Zero-point isotope shift between ⁶³Cu¹²⁷I and ⁶⁵Cu¹²⁷I

The ¹Σ⁺ state of ⁶³Cu¹²⁷I, not rotating, is modelled in cm⁻¹ on the whole line by

H = −0.677213 d²/dx² + V, V = 22720y² − 600y³ + 2100y⁴ − 400y⁵, y = 1 − e⁻ˣ < 1.

Here x = 1.3(r − 2.396) for a bond length r in Å, and the reduced mass 42.0686 u gives the kinetic coefficient K = 0.677213. V was fitted to CCSD(T)/def2-TZVPP energies from 2.19 to 2.69 Å (rms error 0.4 cm⁻¹ about its unrounded minimum) and made to keep a single well outside that range; the rounded numbers define H.

For ⁶⁵Cu¹²⁷I (reduced mass 42.9522 u) V is the same and K = 0.663281. With E(K) the lowest eigenvalue, bound Δ = E(0.677213) − E(0.663281), and the rms spread of r in ⁶³Cu¹²⁷I. All claims are about this model, not about experiment.

Bounds, including derived ones and any figure marked "at least", are rounded outwards (lower ones down, upper ones up). Percentages of Δ come from the printed bounds, and ⟨V⟩ is the printed upper bound less the kinetic energy.

Sturm's theorem gives V ≥ 22685(y − 3×10⁻⁵)² − 0.011, a Morse curve, so at each K used below

E(K) ≥ 0.99997√(22685K) − K/4 − 0.011.

This is 123.761 for ⁶³Cu¹²⁷I and 122.483 for ⁶⁵Cu¹²⁷I. The state exp(−px − be⁻ˣ) has kinetic energy Kp/2. For ⁶³Cu¹²⁷I, p = 182.78 and b = 183.3 give 61.890496 and ⟨V⟩ ≈ 62.023762, so E ≤ 123.914258, with energy variance 0.05890. For ⁶⁵Cu¹²⁷I, p = 184.68 and b = 185.2 give 61.247368 and ⟨V⟩ ≈ 61.386953, so E ≤ 122.634321, with energy variance 0.05768. From V ≥ 22700y² − 1, the next levels are at least 369.4 and 365.6. Temple's inequality subtracts 0.05890/245.49 and 0.05768/242.97, leaving the lower bounds 123.914017 and 122.634083.

Subtracting gives 1.12 ≤ Δ ≤ 1.44 with the Morse bound. But H is linear in K, so E(K) is concave, and the slope Δ/0.013932 lies between those of chords reaching a distance h further out on either side, to fictitious masses. Errors in E are then multiplied by 0.013932/h, while curvature costs more as h grows. With h = 0.1, the Morse formula gives E(0.777213) ≥ 132.572 and E(0.563281) ≥ 112.884, so

(132.572 − 123.914258)/0.1 ≤ Δ/0.013932 ≤ (122.634321 − 112.884)/0.1, or 1.20 ≤ Δ ≤ 1.36.

The table repeats this with three grades of bound on E, each also calculated at the fictitious masses. The last multiplies the trial state by a sextic in y (6 ms per mass), which gives [123.9141848, 123.9141849] and [122.6342487, 122.6342488] for the two real ones.

Δ from | Morse | Temple | Temple, 7 functions
subtraction | [1.12, 1.44] | [1.27969, 1.28018] | [1.2799360, 1.2799362]
h = 0.3 | [1.14, 1.49] | [1.15, 1.48] | [1.15, 1.48]
h = 0.1 | [1.20, 1.36] | [1.22, 1.34] | [1.22, 1.34]
h = 0.03 | [1.18, 1.37] | [1.259, 1.302] | [1.259, 1.302]
h = 0.007 | [0.96, 1.59] | [1.269, 1.291] | [1.270, 1.291]
h = 0.001 | [−0.9, 3.4] | [1.269, 1.291] | [1.272, 1.288]

With the Morse bound, chords at h = 0.1 narrow the width from 25% of Δ to 13%. With Temple's, subtraction (0.038% of Δ) beats the best chords (1.7%, at h = 0.007). With 7 functions, subtraction (1.6×10⁻⁵% of Δ) beats the best chords (1.3%, at h = 0.001). The table's best ends give 1.2799360 ≤ Δ ≤ 1.2799362 cm⁻¹. The harmonic rule √22720·(√0.677213 − √0.663281) = 1.282555 is too high by at least 0.0026; less the Morse term 0.013932/4 it is 1.279072, too low by at least 0.00086.

The slope dE/dK is ⟨−d²/dx²⟩. Chords to K = 0.677213 ± 0.0007, with 11 functions, put it between 91.37 and 91.418, so Heisenberg's inequality gives Var x ≥ 1/(4·91.418). In the other direction, the sum rule Σₙ(Eₙ − E₀)|x₀ₙ|² = 0.677213 gives Var x ≤ 0.677213/(E₁ − E₀). From V ≥ 22700y² − 1, E₂ ≥ 614, and Lehmann's method with 10 functions proves E₁ − E₀ ≥ 246.859. Dividing by the scale 1.3 Å⁻¹, the rms spread of r in ⁶³Cu¹²⁷I lies in [4.0226, 4.0290] pm. A grid solution has 4.0261 pm, with 0.29% of the sum rule beyond n = 1 (both uncertified). The harmonic value 4.01903 pm is too low by at least 0.0035 pm.

Gaps and ratios use the printed bounds unless stated. Intermediate decimals and uncertified values are each rounded from full precision.